Low levels of a sum of inverse powers, bounded by tangent power laws

In the continuum in three dimensions, H = −∇² + V(r) (ħ = 1, mass ½), with V(r) = −2/r − 3/r^(3/2). A level (n,ℓ) has n radial nodes and angular momentum ℓ. Bound (0,0), (0,1), (1,0), (1,1), (0,3), (2,0), (1,2), (2,1) and (1,3), with errors relative to each level's binding energy.

Bounds are rounded outwards (lower ones down, upper ones up). Errors and gaps come from the printed numbers.

Here V′ = 4.5/r^(5/2) + 2/r² is positive, and V″ = −11.25/r^(7/2) − 4/r³. If V is a convex function of h(r), each tangent c + a h lies below V and bounds every level from below, by min–max. Concavity gives upper bounds. Any contact radius t is valid. The tables round the best t, and give the tangent's a and c, the level in the potential a h, and the bound that results. Errors are measured from the middle of the node count's intervals, in the last table.

For h = −1/r, rV″ + 2V′ = −2.25/r^(5/2) is negative, so V is concave in h. Then a = 4.5/√t + 2 and c = 1.5/t^(3/2). The Coulomb levels give E ≤ c − 0.25a²/N², with N = n + ℓ + 1. This is best where t³V′ = 4.5√t + 2t equals 2N².
level | N | t | a | c | level of a h | upper | error
(0,0) | 1 | 0.145 | 13.818 | 27.17 | −47.73 | −20.5 | 52%
(0,1) | 2 | 1.37 | 5.8446 | 0.9354 | −2.1350 | −1.19 | 18%
(1,0) | 2 | 1.37 | 5.8446 | 0.9354 | −2.1350 | −1.19 | 60%
(1,1) | 3 | 4.3 | 4.170 | 0.1682 | −0.4830 | −0.314 | 27%
(0,3) | 4 | 9.2 | 3.4836 | 0.05375 | −0.18962 | −0.1358 | 4.2%
(2,0) | 3 | 4.3 | 4.170 | 0.1682 | −0.4830 | −0.314 | 56%
(1,2) | 4 | 9.2 | 3.4836 | 0.0538 | −0.1896 | −0.135 | 15%
(2,1) | 4 | 9.2 | 3.4836 | 0.0538 | −0.1896 | −0.135 | 29%
(1,3) | 5 | 16 | 3.125 | 0.02344 | −0.09766 | −0.0742 | 8.8%

For h = −1/r^(3/2), rV″ + 5V′/2 = 1/r² is positive, so V is convex in h. Then a = 3 + 4√t/3 and c = −2/(3t). By scaling, E ≥ c + ε a⁴, where ε is a node-count bound for −∇² − 1/r^(3/2).
level | ε | t | a | c | level of a h | lower | error
(0,0) | −0.29863 | 0.078 | 3.3724 | −8.55 | −38.63 | −47.2 | 11%
(0,1) | −0.0026538 | 1.08 | 4.386 | −0.617 | −0.982 | −1.60 | 11%
(1,0) | −0.011156 | 0.51 | 3.9522 | −1.307 | −2.722 | −4.03 | 34%
(1,1) | −0.00043492 | 2.6 | 5.150 | −0.2564 | −0.3059 | −0.563 | 30%
(0,3) | −0.000032362 | 8.3 | 6.8413 | −0.08032 | −0.07089 | −0.1513 | 6.7%
(2,0) | −0.0014003 | 1.48 | 4.622 | −0.4505 | −0.6391 | −1.090 | 53%
(1,2) | −0.000055882 | 6.6 | 6.4254 | −0.1010 | −0.0953 | −0.197 | 24%
(2,1) | −0.00011355 | 4.8 | 5.921 | −0.1389 | −0.1396 | −0.279 | 46%
(1,3) | −0.000012278 | 12.5 | 7.714 | −0.05333 | −0.04348 | −0.0969 | 19%

A validated node count gives the true levels. They are shown with the gap between the best bounds above, the uncertified mean radius, and the local power 1 + rV″/V′ there:
level | E between | envelope gap | ⟨r⟩ | power
(0,0) | −42.64 and −42.63 | 63% | 0.165 | −1.42
(0,1) | −1.445 and −1.444 | 28% | 1.60 | −1.32
(1,0) | −3.002 and −3.001 | 95% | 1.15 | −1.34
(1,1) | −0.4320 and −0.4319 | 58% | 4.97 | −1.25
(0,3) | −0.14175 and −0.14174 | 11% | 10.2 | −1.21
(2,0) | −0.7111 and −0.7110 | 109% | 3.63 | −1.27
(1,2) | −0.1589 and −0.1588 | 39% | 11.1 | −1.20
(2,1) | −0.1909 and −0.1908 | 75% | 10.5 | −1.20
(1,3) | −0.08140 and −0.08139 | 28% | 19.2 | −1.17

Of the eight steps between these levels in order of energy, the envelopes prove (0,0) < (1,0), (0,1) < (2,0), (1,1) < (2,1) and (0,3) < (1,3). Concavity in −1/r itself (Baumgartner–Grosse–Martin) puts (1,0) below (0,1), (2,0) below (1,1), (1,2) below (0,3) and (2,1) below (1,2), in fact by 1.6, 0.28, 0.017 and 0.032.